Delsarte–Yudin bounds for 36 quaternionic lines on ℍP² with the long-range repulsion −r^(3/2)

N = 36 lines in quaternionic 3-space act as classical particles. Unit vectors x and y have the distance r = √(1 − |⟨x,y⟩|²). The energy E sums −r^(3/2) over all 630 pairs, and E₀ is its minimum.

Bounds are rounded outwards (lower ones down, upper ones up). Gaps come from the printed bounds, and shares of the gap are rounded so that they add up.

With t = |⟨x,y⟩|², a pair has f(t) = −(1 − t)^(3/4). The zonal polynomials of ℍP² are P₁ = (3t − 1)/2, P₂ = (28t² − 21t + 3)/10, P₃ = (30t³ − 36t² + 12t − 1)/5, P₄ = (99t⁴ − 165t³ + 90t² − 18t + 1)/7, … By the addition theorem, each structure factor S_k = 1 + (1/18) Σ_pairs P_k(t) is a sum of squares. For h = Σ c_k P_k,
E = 648 c₀ − 18 h(1) + Σ_pairs (f − h) + 18 Σ_(k≥1) c_k S_k,
so E₀ ≥ 648 c₀ − 18 h(1) if h ≤ f and c₁, c₂, … ≥ 0.

Where should h touch f? The uniform moments are ⟨t^j⟩ = 1/3, 1/7, 1/14, 5/126, … If S₁ to S_m vanished, a particle's 35 partners would have Σ t^j = 36⟨t^j⟩ − 1 = 11, 29/7, 11/7, 3/7, … up to j = m. Rule m, the Gauss or Radau quadrature for these sums, puts w partners at each root t of a polynomial. As f's derivatives are nonnegative, its Hermite interpolant there is an h ≤ f. Each has c_k ≥ 0, and proves E₀ ≥ 18 Σ w f. The last column is the rule's own 1 + Σ w P_(m+1)(t), which no real configuration can make negative. All entries are calculated from the unrounded t and w.
m | polynomial | t (w) | f(t) | lower bound | S_(m+1)
1 | 35t − 11 | 11/35 (35) | −0.7535 | −474.74 | −1.9
2 | t(77t − 29) | 0 (5.79), 0.377 (29.21) | −1.000, −0.7016 | −473.1013 | −0.067
3 | 196t² − 77t + 1 | 0.013 (6.23), 0.379 (28.77) | −0.9899, −0.6992 | −473.0881 | 2.4
At m = 4, the rule has a root outside (0, 1). Rule 3 has S₅ = 0.35, S₆ = 1.1, S₇ = 0.92, S₈ = 1.2, S₉ = 0.81, and nothing negative up to k = 16, so by duality those degrees add nothing.

For an explicit h of degree 3, round the nodes to 0.01, 0.01, 0.38, 0.38 (doubled where h is tangent). Calculated unrounded and shown to 7 decimals, f's divided differences are
order 0: −0.9924906, −0.9924906, −0.6987049, −0.6987049
order 1: 0.7518868, 0.7940155, 0.8452075
order 2: 0.1138612, 0.1383569
order 3: 0.0662044
h = −0.9924906 + 0.7518868(t − 0.01) + 0.1138612(t − 0.01)² + 0.0662044(t − 0.01)²(t − 0.38)
= −1.0000006 + 0.7501194t + 0.0873795t² + 0.0662044t³
= −0.7327491 + 0.5658374 P₁ + 0.0595803 P₂ + 0.0110341 P₃.
Here f − h = (t − 0.01)²(t − 0.38)² f⁽⁴⁾(ξ)/24 ≥ 0, h(1) = −0.096297 and E₀ ≥ −473.089.

The best of 1000 numerical descents has, numerically, 21 kinds of site, with t from 2×10⁻⁵ to 0.457. Its verified energy gives −473.0881 ≤ E₀ ≤ −473.0651. Random positions average −461.33, so the correlation energy (the amount that the upper bound saves) is 11.74. Relative to the correlation energy, the gap is 14% at degree 1, 0.31% at 2 and 0.20% at 3.

Of the remaining gap of 0.0230, Σ (f − h) supplies 20.5% (all shares are uncertified, and from unrounded values). Here the trial's pairs are assigned to the relaxed optimum's nearest shell in t:
r | partners, relaxed | partners, trial | share of gap
0.788 | 28.8 | 29 | 19.2%
0.993 | 6.23 | 6 | 1.3%
The S_k supply 79.5%. Forbidding P_k at degree 3 adds the last column to the relative gap. A 0 means zero within the solvers' tolerance.
k | c_k | relaxed S_k | trial S_k | share of gap | loss
1 | 0.566 | 0 | 7.5×10⁻⁹ | under 0.1% | 938%
2 | 0.0596 | 0 | 0.0029 | 13.8% | 14%
3 | 0.0111 | 0 | 0.075 | 65.7% | 0.11%

No slack term can exceed the gap, so a ground state has every r ≥ 0.34 (by interval bounds on the last f − h; the trial's least is 0.737) and S₁ ≤ 0.0230/(18c₁) ≤ 0.0023.